Finite-size gap criteria for a 6-state chain with a matrix-product ground state

On an infinite chain with the states |0⟩, |1⟩, |2⟩, |3⟩, |4⟩, |5⟩, Ω has amplitudes ⋯A(s₁)A(s₂)⋯, where
A(0) = [[1,0,0], [0,2,0], [0,0,−1]]
A(1) = [[0,0,0], [2,0,0], [0,1,0]]
A(2) = [[2,0,0], [0,−2,0], [0,0,2]]
A(3) = [[0,0,0], [1,0,0], [0,2,0]]
A(4) = [[0,1,0], [0,0,2], [0,0,0]]
A(5) = [[0,1,0], [0,0,−2], [0,0,0]]
In H = Σhᵢ, each h projects 2 adjacent sites on the kernel of their density matrix in Ω. Bound the bulk gap Δ.

All bounds are rounded outwards (lower ones down, upper ones up). The percentage width comes from the printed bounds, as does the percentage after “at least”, which is rounded down.

The entries of A(s₁)A(s₂) give the 2-site states that occur in Ω:
(1,1): |00⟩ + 2|02⟩ + 2|20⟩ + 4|22⟩ + 2|41⟩ + |43⟩ + 2|51⟩ + |53⟩
(1,2): |04⟩ + |05⟩ + 2|24⟩ + 2|25⟩ + 2|40⟩ − 2|42⟩ + 2|50⟩ − 2|52⟩
(1,3): 2|44⟩ − 2|45⟩ + 2|54⟩ − 2|55⟩
(2,1): 4|01⟩ + 2|03⟩ + 2|10⟩ + 4|12⟩ − 4|21⟩ − 2|23⟩ + |30⟩ + 2|32⟩
(2,2): 4|00⟩ − 4|02⟩ + 2|14⟩ + 2|15⟩ − 4|20⟩ + 4|22⟩ + |34⟩ + |35⟩ + 2|41⟩ + 4|43⟩ − 2|51⟩ − 4|53⟩
(2,3): 4|04⟩ − 4|05⟩ − 4|24⟩ + 4|25⟩ − 2|40⟩ + 4|42⟩ + 2|50⟩ − 4|52⟩
(3,1): 2|11⟩ + |13⟩ + 4|31⟩ + 2|33⟩
(3,2): −|01⟩ − 2|03⟩ + 2|10⟩ − 2|12⟩ + 2|21⟩ + 4|23⟩ + 4|30⟩ − 4|32⟩
(3,3): |00⟩ − 2|02⟩ + 2|14⟩ − 2|15⟩ − 2|20⟩ + 4|22⟩ + 4|34⟩ − 4|35⟩
They span 9 of 36 dimensions. Products of length 2 span all 3×3 matrices and 3 sites have exactly 9 zero-energy states. So on any longer stretch those differ only by their end indices, and Ω is the infinite chain's only one. The range of h is the orthogonal complement, spanned by these vectors:
|02⟩ − |20⟩; |02⟩ + |14⟩ − |51⟩; |14⟩ + |15⟩ − |41⟩ + |51⟩; |02⟩ − |15⟩ − |41⟩ + |43⟩ − |53⟩; |34⟩ + |35⟩ − |41⟩ + |43⟩ + |53⟩; |34⟩ + |35⟩ − |43⟩ + |51⟩ − |53⟩; |14⟩ − |15⟩ − |22⟩ + 2|41⟩; 2|00⟩ + |15⟩ − |41⟩ − |43⟩ + |53⟩; |02⟩ − |14⟩ − |22⟩ + |34⟩ − |35⟩ + |41⟩ + |43⟩ − |53⟩
|12⟩ + |21⟩; |23⟩ + |32⟩; |10⟩ − |12⟩ − |23⟩; 2|01⟩ − |03⟩ − |10⟩ − |12⟩; |10⟩ + |12⟩ + |23⟩ − 2|30⟩ − |32⟩; 3|03⟩ + |21⟩ + |23⟩
|24⟩ + |42⟩; |25⟩ + |52⟩; |04⟩ − |05⟩ + |24⟩ − |25⟩; |24⟩ + |25⟩ − |40⟩ − |50⟩; |04⟩ + |05⟩ − |25⟩ − |40⟩ + |50⟩; |04⟩ + |05⟩ + |40⟩ + |42⟩ − |50⟩
|11⟩ − |33⟩; |11⟩ − |31⟩ + |33⟩; |11⟩ − 2|13⟩
|44⟩ + |45⟩; |44⟩ − |54⟩; |44⟩ + |55⟩

H² is H plus anticommutators, and only those of overlapping terms can be negative. Projectors obey {h₁,h₂} ≥ −c(h₁ + h₂), where c² is the largest eigenvalue x < 1 of h₁h₂. Its distinct blocks with such an x above 0:
On the 56 states connected to |000⟩ h₁ and h₂ have ranks 42 and 42; x = 0.365
On the 48 states connected to |001⟩ h₁ and h₂ have ranks 36 and 36; x = 0.664
On the 48 states connected to |004⟩ h₁ and h₂ have ranks 36 and 36; x = 0.360
On the 24 states connected to |011⟩ h₁ and h₂ have ranks 18 and 18; x = 0.622
On the 24 states connected to |044⟩ h₁ and h₂ have ranks 18 and 18; (169x − 4)(169x − 9)(169x − 25)(169x − 36)(x − 1)¹³ = 0; x = 36/169
On the 8 states connected to |111⟩ h₁ and h₂ have ranks 6 and 6; (25x − 16)(x − 1)⁴ = 0; x = 16/25
So c ≤ 0.815: H² ≥ (1 − 2c)H has coefficient −0.63 and fails.

Finite-size criteria. Let εₘ be the least nonzero level of m consecutive terms. Here ε₃ ≥ 0.1448, so for weights wⱼ the translates of (Σwⱼhⱼ)² sum to at least ε₃(Σwⱼ)²H/3, by Cauchy–Schwarz. That sum counts the products of terms n apart with weight qₙ = Σwⱼwⱼ₊ₙ. Compared with q₁H², it lacks only products of commuting terms, which are ≥ 0, and h² = h bounds its excess.
Knabe's flat weights: w = (1, 1, 1), q = (3, 2, 1), so 2H² + H ≥ (3²/3)·0.1448H, which is empty unless ε₃ > 1/3.
Gosset and Mozgunov's j(m + 1 − j): w = (3, 4, 3), q = (34, 24, 9), so 24H² + 10H ≥ (10²/3)·0.1448H, which is empty unless ε₃ > 3/10.

The transfer map E(X) = ΣA(s)XA(s)ᵀ is [[5,2,0], [5,8,8], [0,5,5]] on X₁₁,X₂₂,X₃₃, [[−2,0], [4,−6]] on X₁₂,X₂₃ (likewise transposed) and 3 on X₁₃ (likewise transposed). From (x + 6)²(x + 2)²(x − 3)²(x − 5)(x² − 13x − 10) = 0 its top eigenvalue is λ = (13 + √209)/2, with left eigenvector L = diag(1, 1.746, 1.600) and right R = diag(1, 4.364, 2.500). The next in modulus is −6, so the correlation length is 1.21.

One site has density matrix [[0.205,0,−0.211,0,0,0], [0,0.081,0,0.101,0,0], [−0.211,0,0.291,0,0,0], [0,0.101,0,0.171,0,0], [0,0,0,0,0.126,−0.076], [0,0,0,0,−0.076,0.126]]. A single mode Σₓe^(ikx)(Oₓ − ⟨O⟩)Ω is orthogonal to Ω, so Δ is at most its energy f/S, where f and S are the Fourier sums over all x of ⟨O₀†HOₓ⟩ and of the connected Cₓ = ⟨O₀†Oₓ⟩. Cₓ and S come from unrounded values. The 9 best distinct bounds from the |s⟩⟨t| (all of these have ⟨O⟩ = 0), with k the best multiple of π/2 or π/3 for each O:
O | C₀, C₁, C₂ | f | k | S | Δ ≤
|0⟩⟨4| | 0.126, −0.0110, 0.0133 | 0.167 + 0.00600 cos k | π | 0.201 | 0.801
|2⟩⟨1| | 0.0806, −0.0235, 0.00841 | 0.098265 − 0.015256 cos k | π | 0.15636 | 0.727
|2⟩⟨3| | 0.171, −0.0499, 0.0225 | 0.212 − 0.0264 cos k | π | 0.352 | 0.678
|2⟩⟨4| | 0.126, −0.0367, 0.0214 | 0.1513 − 0.004535 cos k | π | 0.2785 | 0.560
|3⟩⟨0| | 0.205, −0.0220, 0.00966 | 0.2399 + 0.03445 cos k | π | 0.2832 | 0.726
|3⟩⟨2| | 0.291, −0.0499, 0.0225 | 0.353 + 0.0192 cos k | π | 0.472 | 0.708
|3⟩⟨4| | 0.126, 0.0128, 0.00280 | 0.159 − 0.0267 cos k | 0 | 0.159 | 0.833
|4⟩⟨0| | 0.205, −0.0110, 0.0133 | 0.2539 + 0.04421 cos k | π | 0.2794 | 0.751
|4⟩⟨2| | 0.291, −0.0367, 0.0214 | 0.3884 + 0.008057 cos k | π | 0.4439 | 0.857
Optimizing a plane wave of one tensor B that replaces the A's on 1, 2 sites (45, 270 parameters, 0.1 s) gives Δ ≤ 0.108, 0.102 at k = π.

The lower bounds from each length follow, but no length makes a finite-size criterion positive. A semidefinite program also finds a γ for which H² − γH splits into positive m-term pieces and positive distant products, so Δ ≥ γ.
m | largest matrix | εₘ ≥ | unknowns in the program | γ | seconds
2 | 56 | 0.1854 | 99 | fails (≈ −0.042) | 0.08
3 | 304 | 0.1448 | 4217 | 0.0893 | 23

So 0.0893 ≤ Δ ≤ 0.102, a width of 12% of the upper bound. The level ε₃ exceeds Δ by at least 41%.